Relaxation rate of a kinetically constrained three-state chain

In equilibrium the sites of an infinite chain independently hold 0, 1 or 2, with probabilities 1/6, 1/2 and 1/3. Site i is redrawn at rate 1 in the surroundings 0·0, 1·0, 2·1 and at rate 2 in the surroundings 0·1, 1·1, 1·2, 2·0 (the dot is site i), and is frozen otherwise. Bound the generator's gap Δ.

All bounds are rounded outwards (lower ones down, upper ones up). The percentage width comes from the printed bounds.

Minus the generator is H = Σhᵢ, where hᵢ = g(1 − average over site i), and the rate g depends on the context, which is written with a dot for that site. A site with 1 on its right is always mobile, so that string can spread to free any site, and only constants are invariant.

On 2 free sites (in parentheses) between fixed ones, the slowest blocks of H are
0(00,01,10,11,12,20,21)2: [[5,0,−3,0,0,−2,0], [0,10,0,−6,0,0,−4], [−1,0,13,−6,−4,−2,0], [0,−2,−2,12,−4,0,−4], [0,0,−2,−6,8,0,0], [−1,0,−3,0,0,4,0], [0,−2,0,−6,0,0,8]]/6, characteristic polynomial x(x − 1)(x − 2)(6x⁴ − 42x³ + 97x² − 82x + 20), eigenvalues 0, 0.408, 1, 1.10, 2, …
1(00,01,02,10,11,12,20,21,22)2: [[5,0,0,−3,0,0,−2,0,0], [0,10,0,0,−6,0,0,−4,0], [0,0,10,0,0,−6,0,0,−4], [−1,0,0,13,−6,−4,−2,0,0], [0,−2,0,−2,12,−4,0,−4,0], [0,0,−2,−2,−6,14,0,0,−4], [−1,0,0,−3,0,0,4,0,0], [0,−2,0,0,−6,0,0,8,0], [0,0,−2,0,0,−6,0,0,8]]/6, characteristic polynomial x(x − 1)(x − 2)²(x² − 4x + 2)(6x³ − 30x² + 41x − 12), eigenvalues 0, 0.401, 2 − √2, 1, 1.75, …

Upper bounds. A test function Σₓe^(ikx)uₓ gives Δ ≤ f/S, its Dirichlet form over its variance, per site. Below, [w] is 1 where the string w occurs and 0 elsewhere. For u = [222] at k = 0, f sums probability × rate × |change|² over one direction of each move that contributes: 1(2→0)22 1/54 × 1/3 × 1; 1(2→1)22 1/54 × 1 × 1; 22(2→0)0 1/162 × 1/3 × 1; 22(2→0)1 1/54 × 1/6 × 1; 22(2→1)0 1/162 × 1 × 1; 22(2→1)1 1/54 × 1/2 × 1. S is the Fourier sum of the covariances at all distances. The best few distinct bounds from each length of string, with k the best multiple of π/2 or π/3 for each u:
u | mean | covariance at distance 0, 1, … | k | S | f | Δ ≤
[0] | 1/6 | 5/36 | 0 | 5/36 | 125/648 | 25/18
[02] | 1/18 | 17/324, −1/324 | π | 19/324 | 29/324 | 29/19
[22] | 1/9 | 8/81, 2/81 | 0 | 4/27 | 11/81 | 11/12
[022] | 1/54 | 53/2916, −1/2916, −1/2916 | π/2 | 55/2916 | 25/972 | 15/11
[222] | 1/27 | 26/729, 8/729, 2/729 | 0 | 46/729 | 11/243 | 33/46
Optimizing u on 1, 2, 3, 4, 5 sites (2, 6, 18, 54, 162 parameters, 0.1 s) gives Δ ≤ 25/18, 0.854, 0.554, 0.445, 0.384 at k = 0.

Lower bounds. Let εₘ be the least nonzero level of m consecutive terms with the worst fixed boundary. Terms more than 1 apart commute, so their products are ≥ 0, and ‖h‖ ≤ 2. Squaring the block and adding its translates, as Knabe did, then gives Δ ≥ (mεₘ − 2)/(m − 1), which no length below makes positive. More flexibly, a semidefinite program makes Σᵢⱼhᵢhⱼ/(m − |i − j|) − γΣhᵢ/m + Y⊗1 − 1⊗Y ≥ 0 on the block, where Y acts on the excited states of m − 1 terms, within each class of strings that they connect. Over all translates Y cancels and only distant products are missing, so H² ≥ γH and Δ ≥ γ.
m | largest matrix | εₘ ≥ | that boundary | unknowns in Y | γ | seconds
2 | 9 | 0.4008 | 1…2 | 21 | fails (≈ −0.38) | 0.03
3 | 27 | 0.2907 | 1…2 | 294 | 0.0766 | 0.1
4 | 81 | 0.2232 | 1…2 | 3057 | 0.103 | 8
5 | 243 | 0.1864 | 1…2 | – | not run | 0.2

What mattered at m = 3. Each version of that inequality is limited by a worst block state (uncertified), whose products at distance 0, 1, … add up to about the best γ, in units of its energy. With Y = 0 it has 26, 52, 22% of its energy on successive terms, whereas Y forces equal shares.
version | % of its energy in the leading contexts | products by distance | γ
Y = 0 | 1·2: 83, 1·1: 8, 1·0: 6, 2·1: 1, the rest: 2 | 1.926, −2.450, 0.133 | none
no products beyond distance 1 | 1·2: 78, 1·1: 12, 2·1: 5, 0·1: 2, the rest: 3 | 1.933, −2.163 | none
full | 1·2: 56, 2·1: 26, 2·0: 8, 1·1: 5, the rest: 5 | 1.7046, −1.7412, 0.1133 | 0.0766

So 0.103 ≤ Δ ≤ 0.384, a width of 73% of the upper bound.